Temple's inequality for hard-core bosons on a Möbius ladder of four rungs

The bonds ⟨ij⟩ are 1–2, 1–5, 1–8, 2–3, 2–6, 3–4, 3–7, 4–5, 4–8, 5–6, 6–7, 7–8. N bosons, at most one to a site, have H = Σ [V nᵢnⱼ − t(bᵢ†bⱼ + bⱼ†bᵢ)]. Enclose the lowest eigenvalue E₀ for
  (a) N = 4; t = 1; V = −1
  (b) N = 4; t = 1; V = 3 on 1–5, 2–6, 3–7, 4–8 and −2 elsewhere

Bounds on energies and overlaps are rounded outwards (lower ones down, upper ones up). Percentages come from the rounded numbers as printed.

(a) No off-diagonal element is positive, so by Perron–Frobenius some ground state is nonnegative and has every symmetry. Up to the site permutations (1 2 3 4 5 6 7 8) and (1 3)(4 8)(5 7), the amplitudes (with their weights) are ψ₁ on 11110000 (8), ψ₂ on 11101000 (16), ψ₃ on 11100100 (8), ψ₄ on 11011000 (8), ψ₅ on 11010100 (16), ψ₆ on 11010010 (8), ψ₇ on 11001100 (4), ψ₈ on 10101010 (2). The weight w counts the configurations that share an amplitude. H is symmetric for the squared norm Σ wψ², and ⟨H⟩ = Σ wψ(Hψ)/Σ wψ². On the amplitudes, H acts as
  (Hψ)₁ = −5ψ₁ − 2ψ₂ − 2ψ₆
  (Hψ)₂ = −ψ₁ − 3ψ₂ − ψ₃ − ψ₄ − 2ψ₅ − ψ₆
  (Hψ)₃ = −2ψ₂ − 3ψ₃ − 2ψ₄ − 2ψ₅
  (Hψ)₄ = −2ψ₂ − 2ψ₃ − 3ψ₄ − 2ψ₅
  (Hψ)₅ = −2ψ₂ − ψ₃ − ψ₄ − 2ψ₅ − 2ψ₆ − ψ₇ − ψ₈
  (Hψ)₆ = −2ψ₁ − 2ψ₂ − 4ψ₅ − 3ψ₆
  (Hψ)₇ = −4ψ₅ − 4ψ₇
  (Hψ)₈ = −8ψ₅ − 2ψ₈

Delete row and column 5. What is left maps (3, 2, 2, 2, 2, 1, 1) to (−23, −15, −14, −14, −16, −4, −2), so none of its levels is below the smallest entry-by-entry ratio of the second vector to the first (Barta). By interlacing, the second level of these equations is at least β = −8. Then ⟨(H − E₀)(H − β)⟩ ≥ 0 gives E₀ ≥ ⟨H⟩ − σ²/(β − ⟨H⟩), for a state of variance σ² with ⟨H⟩ < β (Temple), while E₀ ≤ ⟨H⟩.

ψ = (3, 3, 3, 3, 3, 4, 2, 3) has Hψ = (−29, −28, −27, −27, −31, −36, −20, −30), and
  ⟨ψ|ψ⟩ = 72 + 144 + 72 + 72 + 144 + 128 + 16 + 18 = 666
  ⟨ψ|Hψ⟩ = −696 − 1344 − 648 − 648 − 1488 − 1152 − 160 − 180 = −6316
  ⟨Hψ|Hψ⟩ = 6728 + 12544 + 5832 + 5832 + 15376 + 10368 + 1600 + 1800 = 60080
So ⟨H⟩ = −6316/666 = −3158/333 ≤ −9.4834 and σ² = 60080/666 − (6316/666)² ≈ 0.2738. In terms of the three sums, Temple's bound is (β⟨ψ|Hψ⟩ − ⟨Hψ|Hψ⟩)/(β⟨ψ|ψ⟩ − ⟨ψ|Hψ⟩), so E₀ ≥ [−8·(−6316) − 60080]/[−8·666 + 6316] = −2388/247 ≥ −9.6681.

ψ = (10, 10, 9, 9, 11, 13, 8, 12) has Hψ = (−96, −93, −87, −87, −106, −123, −76, −112), and
  ⟨ψ|ψ⟩ = 800 + 1600 + 648 + 648 + 1936 + 1352 + 256 + 288 = 7528
  ⟨ψ|Hψ⟩ = −7680 − 14880 − 6264 − 6264 − 18656 − 12792 − 2432 − 2688 = −71656
  ⟨Hψ|Hψ⟩ = 73728 + 138384 + 60552 + 60552 + 179776 + 121032 + 23104 + 25088 = 682216
So ⟨H⟩ = −71656/7528 = −8957/941 ≤ −9.5185 and σ² = 682216/7528 − (71656/7528)² ≈ 0.0201. Then E₀ ≥ [−8·(−71656) − 682216]/[−8·7528 + 71656] ≥ −9.5319. This state's squared overlap with the ground state is at least (β − ⟨H⟩)/(β − E₀) (Eckart), and so by the lower bound at least 0.991.

Hence −9.5319 ≤ E₀ ≤ −9.5185, a gap of 0.24% of the trial energy's depth below the best unsymmetrized configuration (at −4). Numerically (uncertified) E₀ ≈ −9.5209, so the lower bound has 82% of the slack.

(b) Now
  (Hψ)₁ = −8ψ₁ − 2ψ₂ − 2ψ₆
  (Hψ)₂ = −ψ₁ − ψ₂ − ψ₃ − ψ₄ − 2ψ₅ − ψ₆
  (Hψ)₃ = −2ψ₂ − ψ₃ − 2ψ₄ − 2ψ₅
  (Hψ)₄ = −2ψ₂ − 2ψ₃ − ψ₄ − 2ψ₅
  (Hψ)₅ = −2ψ₂ − ψ₃ − ψ₄ + ψ₅ − 2ψ₆ − ψ₇ − ψ₈
  (Hψ)₆ = −2ψ₁ − 2ψ₂ − 4ψ₅ − 4ψ₆
  (Hψ)₇ = −4ψ₅ + 2ψ₇
  (Hψ)₈ = −8ψ₅ + 6ψ₈

Delete row and column 1. What is left maps (3, 3, 3, 3, 5, 2, 2) to (−20, −21, −21, −23, −38, −8, −12), so β = −23/3.

ψ = (4, 1, 1, 1, 1, 2, 0, 0) has Hψ = (−38, −11, −7, −7, −7, −22, −4, −8), and
  ⟨ψ|ψ⟩ = 128 + 16 + 8 + 8 + 16 + 32 = 208
  ⟨ψ|Hψ⟩ = −1216 − 176 − 56 − 56 − 112 − 352 = −1968
  ⟨Hψ|Hψ⟩ = 11552 + 1936 + 392 + 392 + 784 + 3872 + 64 + 128 = 19120
So ⟨H⟩ = −1968/208 = −123/13 ≤ −9.4615 and σ² = 19120/208 − (1968/208)² ≈ 2.4024. Then E₀ ≥ [−(23/3)·(−1968) − 19120]/[−(23/3)·208 + 1968] = −54/5 = −10.8.

ψ = (15, 4, 2, 2, 3, 9, 1, 2) has Hψ = (−146, −38, −20, −20, −30, −86, −10, −12), and
  ⟨ψ|ψ⟩ = 1800 + 256 + 32 + 32 + 144 + 648 + 4 + 8 = 2924
  ⟨ψ|Hψ⟩ = −17520 − 2432 − 320 − 320 − 1440 − 6192 − 40 − 48 = −28312
  ⟨Hψ|Hψ⟩ = 170528 + 23104 + 3200 + 3200 + 14400 + 59168 + 400 + 288 = 274288
So ⟨H⟩ = −28312/2924 = −7078/731 ≤ −9.6826 and σ² = 274288/2924 − (28312/2924)² ≈ 0.0525. Then E₀ ≥ [−(23/3)·(−28312) − 274288]/[−(23/3)·2924 + 28312] ≥ −9.7087. This state's squared overlap with the ground state is at least 0.987.

Hence −9.7087 ≤ E₀ ≤ −9.6826, a gap of 0.71% of the trial energy's depth below the best unsymmetrized configuration (at −6). Numerically E₀ ≈ −9.6864, so the lower bound has 85% of the slack.